A negative trion: a lower bound from the local energy, built term by term

Particles 1, 2 and 3 move with masses 1, 1 and 10 and charges −1, −1 and 1, and their centre of mass is at rest. The distances of 1 and 2 from 3 are a and b, and from each other u. Throughout, ∇² stands for Σ∇ᵢ²/mᵢ and ∇f·∇g for Σ∇ᵢf·∇ᵢg/mᵢ, summed over the moving particles. E is the ground-state energy. In units with ħ = 1, in which the Coulomb energy of unit charges at unit distance is 1,
  H = −∇²/2 + V, with V = −1/a − 1/b + 1/u.
A large variational calculation gives E ≈ −0.47748 (computed), and the continuum starts at −5/11. The task is to prove a lower bound without a basis set.

Use Hylleraas's coordinates s = a + b, t = a − b and u. Let p = ab, and let c = (a² + b² − u²)/(2ab) be the cosine of the angle at 3. So V = 1/u − s/p, and the configurations are |t| ≤ u ≤ s. The lowest state is unique and has no nodes, so it is a function of s, t and u that is even in t. With Δ = ∇²,
  |∇s|² = 11/5 + c/5, |∇t|² = 11/5 − c/5, |∇u|² = 2, ∇s·∇t = 0, ∇s·∇u = s(1 − c)/u, ∇t·∇u = t(1 + c)/u, Δs = 11s/(5p), Δt = −11t/(5p), Δu = 4/u.

The local energy of φ = exp(−S) is
  W = Hφ/φ = V + ΔS/2 − |∇S|²/2.
For any state ψ of this form, integration by parts gives ⟨ψ|H − W|ψ⟩ = ∫|∇ψ − ψ∇φ/φ|²/2 ≥ 0, so E ≥ inf W (Barta's inequality). Here S must be finite inside the region. It may have cusps, but no kink across a surface, which would add a delta function to W. W is concave in the coefficients of S, so optimizing them is a convex problem with one constraint for each configuration, and only a few constraints are active. Adding a multiple of f to S changes W at the rate Δf/2 − ∇S·∇f. It can raise the best bound by at most its coefficient times the sum of these rates, weighted by the active constraints' Lagrange multipliers. Limits are for ε → 0⁺. Where W diverges, the constraint is that its leading coefficient is not negative, and the rates are those of that coefficient. The rates use the printed coefficients. Multipliers and optimized values are only computed. The multipliers add up to 1, apart from those where W diverges, and negligible ones are left out. “Proved” means that W ≥ the bound, with its denominators cleared, was verified rigorously for all configurations by Bernstein subdivision. Proved bounds are rounded down, and the gaps and their percentages come from the bounds and E as printed.

Start with S = αs + βu, for which
  W = (2β + 1)/u − 11α²/10 − β² − αβs(1 − c)/u + (11α − 10)s/(10p) − α²c/10.
With β = 0 and α = 0.91, E ≥ −1 is proved, which leaves a gap of 0.52 to the computed E.
At the optimum, the active constraints are:
  (1) s = 2/ε, t = 1/ε, u = 1/ε (both far away, in line on the same side of 3): W → −6α²/5 − β², multiplier 1
  (2) s = 5 + ε, t = 5, u = 5 (particle 2 at 3, in line on the same side of 3): εW → 2.2α − 2, multiplier 0.99

Each new term comes from a scan of simple ones, with constants sized from the variational wave function. Every candidate in turn is added, with all the coefficients roughly optimized, and one is picked by how much of the gap it closes, with a penalty for a long Δf. The other candidates shown are sampled afterwards, favouring those that gain, but leaving out any that beat it or nearly tie. Pairs of the candidates shown are tried too, though some may be skipped. A pair is kept only if it looks clearly better than those tried that include the term picked and have no tiny coefficient. The search also tries dropping a term that it added earlier, or changing any constant in it. These tries are reported only when they are adopted.

Round 1. About 90 candidates are tried for a term γf, including these:
  f = ln(10 + a) + ln(10 + b), Δf = 11/(5a(10 + a)) − 11/(10(10 + a)²) + 11/(5b(10 + b)) − 11/(10(10 + b)²).
  f = t²/(s + u), Δf = 2(11 − c)/(5(s + u)) − 22t²/(5p(s + u)) − 4t²(2 + c)/(u(s + u)²) − 11st²/(5p(s + u)²) + 4st²(1 − c)/(u(s + u)³) + 2t²(21 + c)/(5(s + u)³).
  f = ln(20 + a²) + ln(20 + b²), Δf = 33/(5(20 + a²)) − 22a²/(5(20 + a²)²) + 33/(5(20 + b²)) − 22b²/(5(20 + b²)²).
  f = t⁴/(2 + s)³, Δf = 12t²(11 − c)/(5(2 + s)³) − 44t⁴/(5p(2 + s)³) − 33st⁴/(5p(2 + s)⁴) + 12t⁴(11 + c)/(5(2 + s)⁵).
With all the coefficients optimized again:
  f | rates at (1), (2) | weighted sum | best γ | bound
  ln(10 + a) + ln(10 + b) | 0, 0.22 | 0.22 | 13 | −0.61
  t²/(s + u) | 0.24, −2.8 | −2.5 | −0.16 | −0.70
  ln(20 + a²) + ln(20 + b²) | 0, 0 | 0 | no gain (meaning under about 1% of what is left to gain)
  t⁴/(2 + s)³ | 0.41, −4.9 | −4.4 | no gain
Keep ln(10 + a) + ln(10 + b), so that S = αs + βu + γ(ln(10 + a) + ln(10 + b)).
With γ = 13, β = 0.01 and α = −0.3, E ≥ −0.613 is proved, which leaves a gap of 0.14.
At the optimum, the active constraints are:
  (1) s = 5.88, t = 4.4, u = 4.75 (55° apart as seen from 3): multiplier 0.52
  (2) s = 4, t = 1, u = 4 (in line on opposite sides of 3): multiplier 0.21
  (3) s = 6.15, t = 4.76, u = 4.83 (24° apart as seen from 3): multiplier 0.19
  (4) s = 1/ε + 1.6, t = 1/ε, u = 1/ε + 1.6 (particle 1 far away, in line on opposite sides of 3): W → −α² − 2αβ − 5αγ/54 − β² − 5βγ/54 − 55γ²/11664 + 11α/8 + 715γ/5832 − 5/4, multiplier 0.08
Constraint (2) lies on s = u, where
  W = (2β + 1)/u + 11γ/(5(10 + 0.5t + 0.5u)(t + u)) − 11γ/(20(10 + 0.5t + 0.5u)²) + 22γ/(5(20 − t + u)(u − t)) − 11γ/(5(20 − t + u)²) + 2(11α − 10)u/(5(u² − t²)) − (α + β + 0.5γ/(10 + 0.5t + 0.5u) + γ/(20 − t + u))² − 6(0.5γ/(10 + 0.5t + 0.5u) − γ/(20 − t + u))²/5.

Round 2. About 90 candidates are tried for a term δf, including these:
  f = u²/(20 + s)³, Δf = 12/(20 + s)³ + 12s(c − 1)/(20 + s)⁴ − 33su²/(5p(20 + s)⁴) + 12u²(11 + c)/(5(20 + s)⁵).
  f = a²/(1 + a) + b²/(1 + b), Δf = 33/(5(1 + a)) − 33a/(5(1 + a)²) + 11a²/(5(1 + a)³) + 33/(5(1 + b)) − 33b/(5(1 + b)²) + 11b²/(5(1 + b)³).
  f = ln(2 + u), Δf = 4/(u(2 + u)) − 2/(2 + u)².
  f = t²/u, Δf = −4t²(1 + c)/u³ + 2(11 − c)/(5u) − 22t²/(5up).
  f = t²/(3 + s + u), Δf = 2(11 − c)/(5(3 + s + u)) − 22t²/(5p(3 + s + u)) − 4t²(2 + c)/(u(3 + s + u)²) − 11st²/(5p(3 + s + u)²) + 4st²(1 − c)/(u(3 + s + u)³) + 2t²(21 + c)/(5(3 + s + u)³).
  f = ln(50 + s² + t²), Δf = 4(1650 + 21s² + 21t² + 2u²)/(5(50 + s² + t²)²).
  f = u²/(2 + s), Δf = 12/(2 + s) + 4s(c − 1)/(2 + s)² − 11su²/(5p(2 + s)²) + 2u²(11 + c)/(5(2 + s)³).
With all the coefficients optimized again:
  f | rates at (1), (2), (3), (4) | weighted sum | best δ | bound
  u²/(20 + s)³ | 0.00026, −0.00055, 0.00048, 0 | 0.00011 | 77 | −0.603
  a²/(1 + a) + b²/(1 + b) | 0.069, −0.28, 0.10, 0.83 | 0.062 | 0.12 | −0.602
  ln(2 + u) | 0.019, −0.21, 0.076, 0 | −0.020 | −0.28 | −0.607
  t²/u | −1.7, 0.61, −2.6, 0.76 | −1.2 | −0.096 | −0.549
  t²/(3 + s + u) | −0.50, 0.20, −0.69, 0.038 | −0.35 | −0.14 | −0.578
  ln(50 + s² + t²) | −0.059, −0.0050, −0.065, 0 | −0.044 | −1.2 | −0.592
  u²/(2 + s) | 0.62, −1.2, 1.1, −2.0 | 0.12 | 0.033 | −0.608
Keep t²/u, so that S = αs + βu + γ(ln(10 + a) + ln(10 + b)) + δt²/u.
With δ = −0.1, γ = 5, β = −0.1 and α = 0.3, E ≥ −0.552 is proved, which leaves a gap of 0.075.
At the optimum, the active constraints are:
  (1) s = 6.31, t = 4.25, u = 5.2 (80° apart as seen from 3): multiplier 0.91
  (2) s = 1.3, t = 0, u = 1.3 (in line on opposite sides of 3): multiplier 0.09
Constraint (2) lies on s = u, t = 0, where
  W = (22α + 10β + 12δ − 15)/(5u) + 22γ/(5u(10 + 0.5u)) − 11γ/(10(10 + 0.5u)²) − (α + β + γ/(10 + 0.5u))².

Round 3. About 90 candidates are tried for a term ηf, including these:
  f = u³/(2 + s)², Δf = 24u/(2 + s)² + 12su(c − 1)/(2 + s)³ − 22su³/(5p(2 + s)³) + 6u³(11 + c)/(5(2 + s)⁴).
  f = t⁴/(5 + s)³, Δf = 12t²(11 − c)/(5(5 + s)³) − 44t⁴/(5p(5 + s)³) − 33st⁴/(5p(5 + s)⁴) + 12t⁴(11 + c)/(5(5 + s)⁵).
  f = u²/(2 + s).
  f = t⁴/(2 + s)³.
With all the coefficients optimized again:
  f | rates at (1), (2) | weighted sum | best η | bound
  u³/(2 + s)² | 0.45, 0.11 | 0.42 | 0.034 | −0.536
  t⁴/(5 + s)³ | 0.13, 0 | 0.12 | 0.011 | −0.547
  u²/(2 + s) | 0.26, 0.062 | 0.24 | 0.081 | −0.533
  t⁴/(2 + s)³ | 0.39, 0 | 0.35 | 0.012 | −0.545
Keep u²/(2 + s), so that S = αs + βu + γ(ln(10 + a) + ln(10 + b)) + δt²/u + ηu²/(2 + s).
With η = 0.08, δ = −0.1, γ = 6, β = −0.21 and α = 0.232, E ≥ −0.535 is proved, which leaves a gap of 0.058.

So far, S = 0.232s − 0.21u + 6(ln(10 + a) + ln(10 + b)) − 0.1t²/u + 0.08u²/(2 + s)
gives E ≥ −0.535. The gap is 11% of the first one, and 250% of the binding energy. Optimized, all the terms give −0.533, and leaving out one that was added earlier would give:
  without ln(10 + a) + ln(10 + b): −0.672
  without t²/u: −0.608

The search went further. Those steps are left out, as each gained little or was not proved, but they did lead to a better bound. The best one proved is E ≥ −0.527, which leaves a gap of 0.050, and comes from
  S = 0.355s − 0.23u + 5(ln(10 + a) + ln(10 + b)) − 0.1t²/u + 0.09u²/(2 + s) − 0.2 ln(20 + s²).